Temple–Kato bounds from the top down for a particle on the 4-sphere

(a) A particle on the unit 4-sphere has H = −∇² + V with V = (1/2) cos θ − (1/4) cos²θ + 4 cos³θ (ħ²/2m = 1), where θ is the angle from a pole. E₀ < E₁ < … are its levels among functions of θ alone. Starting from a crude lower bound on E₂, enclose E₁ and then E₀.
(b) As in (a), with V = (1/2) cos θ − (1/2) cos²θ + 4 cos³θ.
(c) As in (a), with V = (1/2) cos θ − cos²θ + 4 cos³θ.

Bounds are rounded outwards (lower ones down, upper ones up), and energy variances are rounded up. Gaps and percentages come from the rounded numbers as printed.

(a) Here ∇²ψ = ψ″ + 3ψ′ cot θ, with weight sin³θ. With c = cos θ ∈ [−1, 1], V = 4c³ − c²/4 + c/2.

Without V, level n is n(n + 3). Since
  V + 19/4 = 4c³ − c²/4 + c/2 + 19/4 = (c + 1)[4(c − 17/32)² + 927/256] ≥ 0
min–max gives E₂ ≥ 10 − 19/4 = 21/4.

Write η for a state's mean energy and σ² for its variance. For χ = 1/4 + c − c²/2, (H − 4)χ = −2c⁵ + 33c⁴/8 + c³/2 − 41c²/16 + c/8. Averaging over the normalized measure, ⟨cⁿ⁺²⟩/⟨cⁿ⟩ = (n + 1)/(n + 5) and odd moments vanish, so ⟨c²⟩ = 1/5, ⟨c⁴⟩ = 3/35, ⟨c⁶⟩ = 1/21, ⟨c⁸⟩ = 1/33 and ⟨c¹⁰⟩ = 3/143. Then
  ‖χ‖² = ⟨c⁴/4 − c³ + 3c²/4 + c/2 + 1/16⟩ = 3/140 + 3/20 + 1/16 = 131/560
  (χ, (H − 4)χ) = ⟨c⁷ − 65c⁶/16 + 27c⁵/8 + 45c⁴/16 − 5c³/2 − 33c²/64 + c/32⟩ = −65/336 + 27/112 − 33/320 = −373/6720
  ‖(H − 4)χ‖² = ⟨4c¹⁰ − 33c⁹/2 + 961c⁸/64 + 115c⁷/8 − 1369c⁶/64 − 49c⁵/32 + 1713c⁴/256 − 41c³/64 + c²/64⟩ = 12/143 + 961/2112 − 1369/1344 + 5139/8960 + 1/320 = 53269/549120
so η₁ = 4 + (−373/6720)/(131/560) = 5915/1572 and σ₁² = (53269/549120)/(131/560) − (373/1572)² < 0.359. As (H − E₁)(H − 21/4) ≥ 0, E₁ ≥ 5915/1572 − 0.359/(21/4 − 5915/1572) > 3.521.

Now E₁ ≥ 7/2 serves in Temple's inequality for the lowest level. For ψ = 1 − c/2, Hψ = −2c⁴ + 33c³/8 − c²/2 − 3c/2. With the same moments,
  ‖ψ‖² = ⟨c²/4 − c + 1⟩ = 1/20 + 1 = 21/20
  (ψ, Hψ) = ⟨c⁵ − 65c⁴/16 + 35c³/8 + c²/4 − 3c/2⟩ = −39/112 + 1/20 = −167/560
  ‖Hψ‖² = ⟨4c⁸ − 33c⁷/2 + 1217c⁶/64 + 15c⁵/8 − 97c⁴/8 + 3c³/2 + 9c²/4⟩ = 4/33 + 1217/1344 − 291/280 + 9/20 = 6467/14784
so η = (−167/560)/(21/20) = −167/588 and σ² = (6467/14784)/(21/20) − (167/588)² < 0.336. Thus E₀ ≥ −167/588 − 0.336/(7/2 + 167/588) > −0.373.

Since E₀ ≤ −167/588, also (H + 167/588)(H − E₁) ≥ 0, and χ gives Kato's E₁ ≤ 5915/1572 + 0.359/(5915/1572 + 167/588) < 3.852.

So −0.373 ≤ E₀ ≤ −0.284, a gap of 2.0% of the zero-point energy (4.43). Numerically (uncertified) E₀ ≈ −0.3154. On the same scale the lower bound misses it by 1.3%, and the upper by 0.71%. The interval 3.521 ≤ E₁ ≤ 3.852, around the numerical 3.7619, is 8.1% of the numerical spacing.

(b) With c = cos θ ∈ [−1, 1], V = 4c³ − c²/2 + c/2.

Without V, level n is n(n + 3). Since
  V + 5 = 4c³ − c²/2 + c/2 + 5 = (c + 1)[4(c − 9/16)² + 239/64] ≥ 0
min–max gives E₂ ≥ 10 − 5 = 5.

For χ = 1/4 + c − c²/2, (H − 4)χ = −2c⁵ + 17c⁴/4 + c³/4 − 21c²/8 + c/8. Averaging over the normalized measure, ⟨cⁿ⁺²⟩/⟨cⁿ⟩ = (n + 1)/(n + 5) and odd moments vanish, so ⟨c²⟩ = 1/5, ⟨c⁴⟩ = 3/35, ⟨c⁶⟩ = 1/21, ⟨c⁸⟩ = 1/33 and ⟨c¹⁰⟩ = 3/143. Then
  ‖χ‖² = ⟨c⁴/4 − c³ + 3c²/4 + c/2 + 1/16⟩ = 3/140 + 3/20 + 1/16 = 131/560
  (χ, (H − 4)χ) = ⟨c⁷ − 33c⁶/8 + 29c⁵/8 + 21c⁴/8 − 21c³/8 − 17c²/32 + c/32⟩ = −11/56 + 9/40 − 17/160 = −87/1120
  ‖(H − 4)χ‖² = ⟨4c¹⁰ − 17c⁹ + 273c⁸/16 + 101c⁷/8 − 91c⁶/4 − c⁵/4 + 445c⁴/64 − 21c³/32 + c²/64⟩ = 12/143 + 91/176 − 13/12 + 267/448 + 1/320 = 5099/43680
so η₁ = 4 + (−87/1120)/(131/560) = 961/262 and σ₁² = (5099/43680)/(131/560) − (87/262)² < 0.389. As (H − E₁)(H − 5) ≥ 0, E₁ ≥ 961/262 − 0.389/(5 − 961/262) > 3.375.

Now E₁ ≥ 10/3 serves in Temple's inequality for the lowest level. For ψ = 1 − c/2, Hψ = −2c⁴ + 17c³/4 − 3c²/4 − 3c/2. With the same moments,
  ‖ψ‖² = ⟨c²/4 − c + 1⟩ = 1/20 + 1 = 21/20
  (ψ, Hψ) = ⟨c⁵ − 33c⁴/8 + 37c³/8 − 3c/2⟩ = −99/280
  ‖Hψ‖² = ⟨4c⁸ − 17c⁷ + 337c⁶/16 − 3c⁵/8 − 195c⁴/16 + 9c³/4 + 9c²/4⟩ = 4/33 + 337/336 − 117/112 + 9/20 = 233/440
so η = (−99/280)/(21/20) = −33/98 and σ² = (233/440)/(21/20) − (33/98)² < 0.391. Thus E₀ ≥ −33/98 − 0.391/(10/3 + 33/98) > −0.444.

Since E₀ ≤ −33/98, also (H + 33/98)(H − E₁) ≥ 0, and χ gives Kato's E₁ ≤ 961/262 + 0.389/(961/262 + 33/98) < 3.766.

So −0.444 ≤ E₀ ≤ −0.336, a gap of 2.3% of the zero-point energy (4.62). Numerically (uncertified) E₀ ≈ −0.3751. On the same scale the lower bound misses it by 1.5%, and the upper by 0.85%. The interval 3.375 ≤ E₁ ≤ 3.766, around the numerical 3.6606, is 9.7% of the numerical spacing.

(c) With c = cos θ ∈ [−1, 1], V = 4c³ − c² + c/2.

Without V, level n is n(n + 3). Since
  V + 11/2 = 4c³ − c² + c/2 + 11/2 = (c + 1)[4(c − 5/8)² + 63/16] ≥ 0
min–max gives E₂ ≥ 10 − 11/2 = 9/2.

For χ = 1/4 + c − c²/2, (H − 3)χ = −2c⁵ + 9c⁴/2 − c³/4 − 13c²/4 + 9c/8 + 1/4. Averaging over the normalized measure, ⟨cⁿ⁺²⟩/⟨cⁿ⟩ = (n + 1)/(n + 5) and odd moments vanish, so ⟨c²⟩ = 1/5, ⟨c⁴⟩ = 3/35, ⟨c⁶⟩ = 1/21, ⟨c⁸⟩ = 1/33 and ⟨c¹⁰⟩ = 3/143. Then
  ‖χ‖² = ⟨c⁴/4 − c³ + 3c²/4 + c/2 + 1/16⟩ = 3/140 + 3/20 + 1/16 = 131/560
  (χ, (H − 3)χ) = ⟨c⁷ − 17c⁶/4 + 33c⁵/8 + 5c⁴/2 − 31c³/8 + 3c²/16 + 17c/32 + 1/16⟩ = −17/84 + 3/14 + 3/80 + 1/16 = 47/420
  ‖(H − 3)χ‖² = ⟨4c¹⁰ − 18c⁹ + 85c⁸/4 + 43c⁷/4 − 539c⁶/16 + 43c⁵/4 + 49c⁴/4 − 119c³/16 − 23c²/64 + 9c/16 + 1/16⟩ = 12/143 + 85/132 − 77/48 + 21/20 − 23/320 + 1/16 = 7519/45760
so η₁ = 3 + (47/420)/(131/560) = 1367/393 and σ₁² = (7519/45760)/(131/560) − (188/393)² < 0.474. As (H − E₁)(H − 9/2) ≥ 0, E₁ ≥ 1367/393 − 0.474/(9/2 − 1367/393) > 3.014.

Now E₁ ≥ 3 serves in Temple's inequality for the lowest level. For ψ = 1 − c/2, Hψ = −2c⁴ + 9c³/2 − 5c²/4 − 3c/2. With the same moments,
  ‖ψ‖² = ⟨c²/4 − c + 1⟩ = 1/20 + 1 = 21/20
  (ψ, Hψ) = ⟨c⁵ − 17c⁴/4 + 41c³/8 − c²/2 − 3c/2⟩ = −51/140 − 1/10 = −13/28
  ‖Hψ‖² = ⟨4c⁸ − 18c⁷ + 101c⁶/4 − 21c⁵/4 − 191c⁴/16 + 15c³/4 + 9c²/4⟩ = 4/33 + 101/84 − 573/560 + 9/20 = 1981/2640
so η = (−13/28)/(21/20) = −65/147 and σ² = (1981/2640)/(21/20) − (65/147)² < 0.52. Thus E₀ ≥ −65/147 − 0.52/(3 + 65/147) > −0.594.

Since E₀ ≤ −65/147, also (H + 65/147)(H − E₁) ≥ 0, and χ gives Kato's E₁ ≤ 1367/393 + 0.474/(1367/393 + 65/147) < 3.600.

So −0.594 ≤ E₀ ≤ −0.442, a gap of 3.0% of the zero-point energy (5.00). Numerically (uncertified) E₀ ≈ −0.4973. On the same scale the lower bound misses it by 1.9%, and the upper by 1.1%. The interval 3.014 ≤ E₁ ≤ 3.600, around the numerical 3.4577, is 15% of the numerical spacing.